OH⁸⁺ at a bond length of 1, 5dδ state: a lower bound for an excited state, by cutting at its nodes

An electron moves around two fixed nuclei on the z axis: A, of charge 8, at z = −0.5, and B, of charge 1, at z = 0.5. Its distances are a from A and b from B. In atomic units, without the constant Coulomb energy between A and B,
  H = −∇²/2 + V, with V = −8/a − 1/b.
Use the prolate spheroidal coordinates λ = a + b and μ = a − b, and let p = λ² − μ², so that λ ≥ 1, −1 ≤ μ ≤ 1 and V = 14μ/p − 18λ/p. The eigenfunctions with angular momentum 2 about the axis can be taken to be (x + iy)² times a function of λ times a function of μ. E is the energy of the one with two nodes in λ and no nodes in μ, named here by its united-atom limit. Numerically, E ≈ −1.56528 (computed). The task is to prove E ≥ −1.568 without a basis set.

With the factor (x + iy)² taken out, 0.5p(H + 1.568) acts as the sum of
  L = −(λ² − 1)∂²/∂λ² − 6λ∂/∂λ + 0.784λ² − 9λ and
  M = −(1 − μ²)∂²/∂μ² + 6μ∂/∂μ + 7μ − 0.784μ².
Let F be L's eigenvalue with two nodes, and G be M's with no nodes. If −1.568 is replaced by a higher energy, F + G falls, because p > 0, and it vanishes at E. So the claim is that F + G ≥ 0. Numerically F ≈ 1.2761 and G ≈ −1.2425, so the two lower bounds can afford to lose 0.0336 between them.

To bound an eigenvalue with n nodes, cut the range at any n points. Vanishing there is n conditions, so by the min–max principle the eigenvalue is at least the lowest of the pieces' own lowest eigenvalues, for functions that vanish at the cuts. Nothing is lost if the cuts are at the true nodes. By Barta's inequality, a piece's lowest eigenvalue is at least the infimum of w = Lφ/φ, or Mφ/φ, for any smooth φ that is positive inside it. Take φ to be exp(−S) times a factor that vanishes at the cuts, with separate coefficients in S on each piece. Each round works on one variable, and first tries moving its cuts, if any are free to move. If there are none, or that wins back too little of the loss, it adds a term instead. The terms to try are drawn at random from a short list, with some constants sized from the computed mean of λ on its outermost piece. They are judged by the total over the pieces, since moving the cuts can share out a gain. Optimized values are only computed. The losses come from the printed numbers, as does the final percentage, which is rounded up.

A hydrogen-like 5d orbital with this energy has its radial nodes at r ≈ 1.23 and 2.72. At that distance from the axis in the midplane, λ = √(1 + 4r²), so first cut at λ = 2.7 and 5.5. With only λ in S, some piece has no bound (computed), so include ln(λ) too.
On 1 ≤ λ ≤ 2.7, with φ = (2.7 − λ) exp(−αλ − β ln(λ)),
  w = −β(λ² − 1)/λ² + 6β + (6α − 9)λ + 0.784λ² − 2β(λ² − 1)/(λ(2.7 − λ)) − 2α(λ² − 1)/(2.7 − λ) + 6λ/(2.7 − λ) − (β/λ + α)²(λ² − 1).
The best choice is α ≈ 1.25 and β ≈ −0.108, for which inf w ≈ 2.16.
On 2.7 ≤ λ ≤ 5.5, with φ = (5.5 − λ)(λ − 2.7) exp(−αλ − β ln(λ)),
  w = −β(λ² − 1)/λ² + 6β + (6α − 9)λ + 0.784λ² + 2β(8.2 − 2λ)(λ² − 1)/(λ(5.5 − λ)(λ − 2.7)) − (2 + 49.2λ − 14λ²)/((5.5 − λ)(λ − 2.7)) + 2α(8.2 − 2λ)(λ² − 1)/((5.5 − λ)(λ − 2.7)) − (β/λ + α)²(λ² − 1).
The best choice is α ≈ 0.890 and β ≈ 0.111, for which inf w ≈ 1.57.
On λ ≥ 5.5, with φ = (λ − 5.5) exp(−αλ − β ln(λ)),
  w = −β(λ² − 1)/λ² + 6β + (6α − 9)λ + 0.784λ² + 2β(λ² − 1)/(λ(λ − 5.5)) + 2α(λ² − 1)/(λ − 5.5) − 6λ/(λ − 5.5) − (β/λ + α)²(λ² − 1).
The best choice is α ≈ 0.885 and β ≈ −1.40, for which inf w ≈ −1.54.

μ needs no cut.
On −1 ≤ μ ≤ 1, with φ = exp(−αμ),
  w = −α²(1 − μ²) + (7 − 6α)μ − 0.784μ².
The best choice is α ≈ 1.12, for which inf w ≈ −1.296.

Round 1. The bounds lose 2.8 on F and 0.054 on G, so work on F. The lowest piece is λ ≥ 5.5. A piece's level rises as it shrinks, so adjust the cuts numerically, towards equal bounds. Rounded, the new cuts are at λ = 2.876 and 5.869, and inf w on the pieces is 1.012, 1.024 and 1.014.

Round 2. The bounds lose 0.26 on F and 0.054 on G, so work on F. An attempt to move the cuts gains little. The piece whose bound is furthest below its own computed level is λ ≥ 5.869, where the best S is about 0.8854λ − 1.58 ln(λ), for which w is 22.46, 1.48, 1.80, 7.39 and 19.57 at λ = 6.1, 7.5, 10.4, 17.5 and 31.5. Try another term in S:
  term | inf w on each piece
  λ² | 1.109, 1.028, 1.014
  ln(10 + λ) | 1.107, 1.028, 1.767
  1/(10 + λ) | 1.105, 1.027, 1.586
On the unbounded piece, λ² or λ³ would send w to −∞, so neither is ever used there, and the last entry in such a row is just the old bound.
Keep ln(10 + λ), which has the highest total, so that S = αλ + β ln(λ) + γ ln(10 + λ).

Round 3. The bounds lose 0.25 on F and 0.054 on G, so work on F. The lowest piece is 2.876 ≤ λ ≤ 5.869. A piece's level rises as it shrinks, so adjust the cuts numerically, towards equal bounds. Rounded, the new cuts are at λ = 2.852 and 5.804, and inf w on the pieces is 1.2538, 1.2526 and 1.2511.

Round 4. The bounds lose 0.025 on F and 0.054 on G, so work on G. The best S is about 1.116μ, for which w is −1.145, −1.282, −1.245, −1.050 and −0.707 at μ = −0.9, −0.5, 0, 0.4 and 0.8. Try another term in S:
  term | inf w
  ln(1 + μ²) | −1.2547
  μ⁴ | −1.2868
  1/(2 − μ) | −1.2736
  μ² | −1.2518
  μ³ | −1.2769
Keep μ², so that S = αμ + βμ².

Round 5. The bounds lose 0.025 on F and 0.0093 on G, so work on F. An attempt to move the cuts gains little. The piece whose bound is furthest below its own computed level is λ ≥ 5.804, where the best S is about 0.70229λ − 4.253 ln(λ) + 9.2 ln(10 + λ), for which w is 5.602, 1.254, 1.252, 6.398 and 78.121 at λ = 6, 7.5, 10.3, 17.4 and 31.4. Try another term in S:
  term | inf w on each piece
  λ³ | 1.2620, 1.2537, 1.2511
  ln(1 + λ) | 1.2594, 1.2537, 1.2927
  1/(10 + λ) | 1.2611, 1.2537, 1.2728
Keep ln(1 + λ), which has the highest total, so that S = αλ + β ln(λ) + γ ln(10 + λ) + δ ln(1 + λ).

Round 6. The bounds lose 0.022 on F and 0.0093 on G, so work on F. The lowest piece is 2.852 ≤ λ ≤ 5.804. A piece's level rises as it shrinks, so adjust the cuts numerically, towards equal bounds. Rounded, the new cuts are at λ = 2.851 and 5.801, and inf w on the pieces is 1.2656, 1.2658 and 1.2690.

The bounds are now about 1.2656 and −1.2518, whose sum is safely positive. So it is enough to prove F ≥ 1.26 and G ≥ −1.26. On each piece, try subsets of the terms, and keep the fewest that leave room for rounding. Round their coefficients one at a time, optimizing the rest again. With these rounded coefficients, each piece's inequality is one for a polynomial on an interval, and is proved by Bernstein subdivision:
  1 ≤ λ ≤ 2.851: φ = (2.851 − λ) exp(−S) with S = 3.206λ − 0.348 ln(λ) − 31 ln(10 + λ) + 2 ln(1 + λ) gives w ≥ 1.26
  2.851 ≤ λ ≤ 5.801: φ = (5.801 − λ)(λ − 2.851) exp(−S) with S = 0.8859λ − 0.095 ln(1 + λ) gives w ≥ 1.26
  λ ≥ 5.801: φ = (λ − 5.801) exp(−S) with S = 0.885λ − 17.36 ln(λ) − 4.6 ln(10 + λ) + 20 ln(1 + λ) gives w ≥ 1.26
  −1 ≤ μ ≤ 1: φ = exp(−S) with S = 1.14μ + 0.026μ² gives w ≥ −1.26
Hence F + G ≥ 0, and E ≥ −1.568, which is within 0.18% of the computed E.